Exact dimer ground states of a spin-(1, 1, ½, ½) chain with two dimers per cell

Each cell n ∈ ℤ has spins aₙ, bₙ, cₙ and dₙ of lengths 1, 1, ½ and ½ (ħ = 1), in that order. With Tₙ = aₙ + bₙ and Uₙ = cₙ + dₙ,

H = D + λV, D = Σₙ [0.5 Tₙ² + 0.5 Uₙ²], V = Σₙ [cₙ·Tₙ₊₁ − dₙ·Tₙ₊₁ + bₙ·Uₙ].

Singlets on these dimers have energy 0. Bracket the range −λ₋ ≤ λ ≤ λ₊ in which no state is lower.

Bounds are rounded outwards (lower ones down, upper ones up), but values after ≈ are rounded to the nearest. Percentages come from the printed bounds.

If C is a spin, or a sum of spins, outside a dimer of total spin T, and has length at most ℓ, then −r T²/2 ≤ C·T ≤ ℓ T²/2, with r = 1 for ℓ = ½ and ℓ + 1 otherwise, the triplet being the worst case. H ≥ 0 as long as each dimer's term in D pays for its terms in λV.

For λ > 0, the terms of V, grouped by dimer, obey cₙ₋₁·Tₙ − dₙ₋₁·Tₙ ≥ −(1 + 1/2) Tₙ²/2 and bₙ·Uₙ ≥ −2 Uₙ²/2, so λ₊ ≥ 1/2. H is also the sum of the translates of

0.5 T₂² + 0.01 U₁² + 0.49 U₂² + λ[c₁·T₂ − d₁·T₂ + b₂·U₂],

which on c₁…d₂ first turns negative at |λ| = 0.7292 for total spin 0, 0.7098 for 1, 0.8928 for 2 and 2.2279 for 3 (and no sooner for any other), so λ₊ ≥ 0.709.

Any state with ⟨λV⟩ < 0 wins once |λ| > ⟨D⟩/|⟨V⟩|. Trial states that gained little or nothing are left out. As a product state that repeats every two cells, couple a₁ with b₁ to a singlet, so that ⟨a₁·b₁⟩ = −2; couple d₁ + a₂ (spin 3/2) with c₁ to total spin 1, pointing up, so that ⟨c₁·d₁⟩ = −5/12, ⟨c₁·a₂⟩ = −5/6, ⟨dᶻ₁⟩ = 5/12, ⟨aᶻ₂⟩ = 5/6 and ⟨cᶻ₁⟩ = −1/4; couple b₂ with c₂ + d₂ (spin 1) to a singlet, so that, for example, ⟨b₂·c₂⟩ = −1. Per cell this has ⟨D⟩ = 5/3 and ⟨V⟩ = −5/3, so λ₊ ≤ 1. The best state of a finite run, with singlets elsewhere, gives λ₊ ≤ 0.8059 on c₁…d₂ (total spin 1), 0.7816 on a₁…d₂ (1) and 0.7684 on c₁…d₃ (1). Matrix-product states of bond dimension χ give λ₊ ≤ 1.2414/1.6480 ≤ 0.7533 (χ = 8) and 1.1375/1.5162 ≤ 0.7503 (χ = 16). The shares printed above for c₁…d₂ are rounded, so its optimized bound below is higher. Sharing each term among its copies in a cluster, equally or optimally, gives these lower bounds on λ₊:

best cluster tried of each length | equal shares | optimized | short of 0.7503 by | time
b₁…b₂ | 0.4999 | 0.4999 | 33% | 0.03 s
c₁…d₂ | 0.543 | 0.711 | 5.2% | 0.03 s
b₁…d₂ | 0.4999 | 0.714 | 4.8% | 0.05 s
a₁…d₂ | 0.483 | 0.720 | 4.0% | 0.1 s
d₁…d₃ | 0.574 | 0.723 | 3.6% | 0.5 s
c₁…d₃ | 0.609 | 0.733 | 2.3% | 2 s

So 0.733 ≤ λ₊ ≤ 0.7503. The lower bound comes from the row c₁…d₃, and the upper from the state with χ = 16, by separate certificates that are not printed.

For λ < 0, the terms of −V, grouped by dimer, obey dₙ₋₁·Tₙ − cₙ₋₁·Tₙ ≥ −(1 + 1/2) Tₙ²/2 and −bₙ·Uₙ ≥ −Uₙ²/2, so λ₋ ≥ 2/3. H is also the sum of the translates of

0.5 T₂² + 0.5 U₁² + λ[c₁·T₂ − d₁·T₂ + b₁·U₁],

which on b₁…b₂ first turns negative at |λ| = 1.2808 for total spin 0, 0.9412 for 1, 0.8284 for 2 and 1.2745 for 3 (and no sooner for any other), so λ₋ ≥ 0.828.

As a product state that repeats every cell, couple a₂ with d₁ to total spin ½, pointing up, so that ⟨d₁·a₂⟩ = −1, ⟨aᶻ₂⟩ = 2/3 and ⟨dᶻ₁⟩ = −1/6; point b₁, c₁ down. Per cell this has ⟨D⟩ = 13/6 and ⟨V⟩ = 5/3, so λ₋ ≤ 13/10 ≈ 1.3000. Finite runs give λ₋ ≤ 1 on c₁…b₂ (total spin 1), 0.9082 on a₁…b₂ (1) and 0.8788 on c₁…b₃ (1). Matrix-product states give λ₋ ≤ 1.0141/1.1734 ≤ 0.8643 (χ = 8) and 0.9535/1.1067 ≤ 0.8616 (χ = 16). Clusters give these lower bounds on λ₋:

best cluster tried of each length | equal shares | optimized | short of 0.8616 by | time
b₁…b₂ | 0.828 | 0.828 | 3.9% | 0.02 s
b₁…c₂ | 0.828 | 0.828 | 3.9% | 0.02 s
b₁…d₂ | 0.785 | 0.835 | 3.1% | 0.03 s
c₁…b₃ | 0.640 | 0.837 | 2.9% | 0.1 s
b₁…b₃ | 0.828 | 0.845 | 1.9% | 0.8 s
b₁…c₃ | 0.828 | 0.845 | 1.9% | 6 s

So 0.845 ≤ λ₋ ≤ 0.8616. The lower bound comes from the row b₁…b₃, and the upper from the state with χ = 16, by separate certificates that are not printed.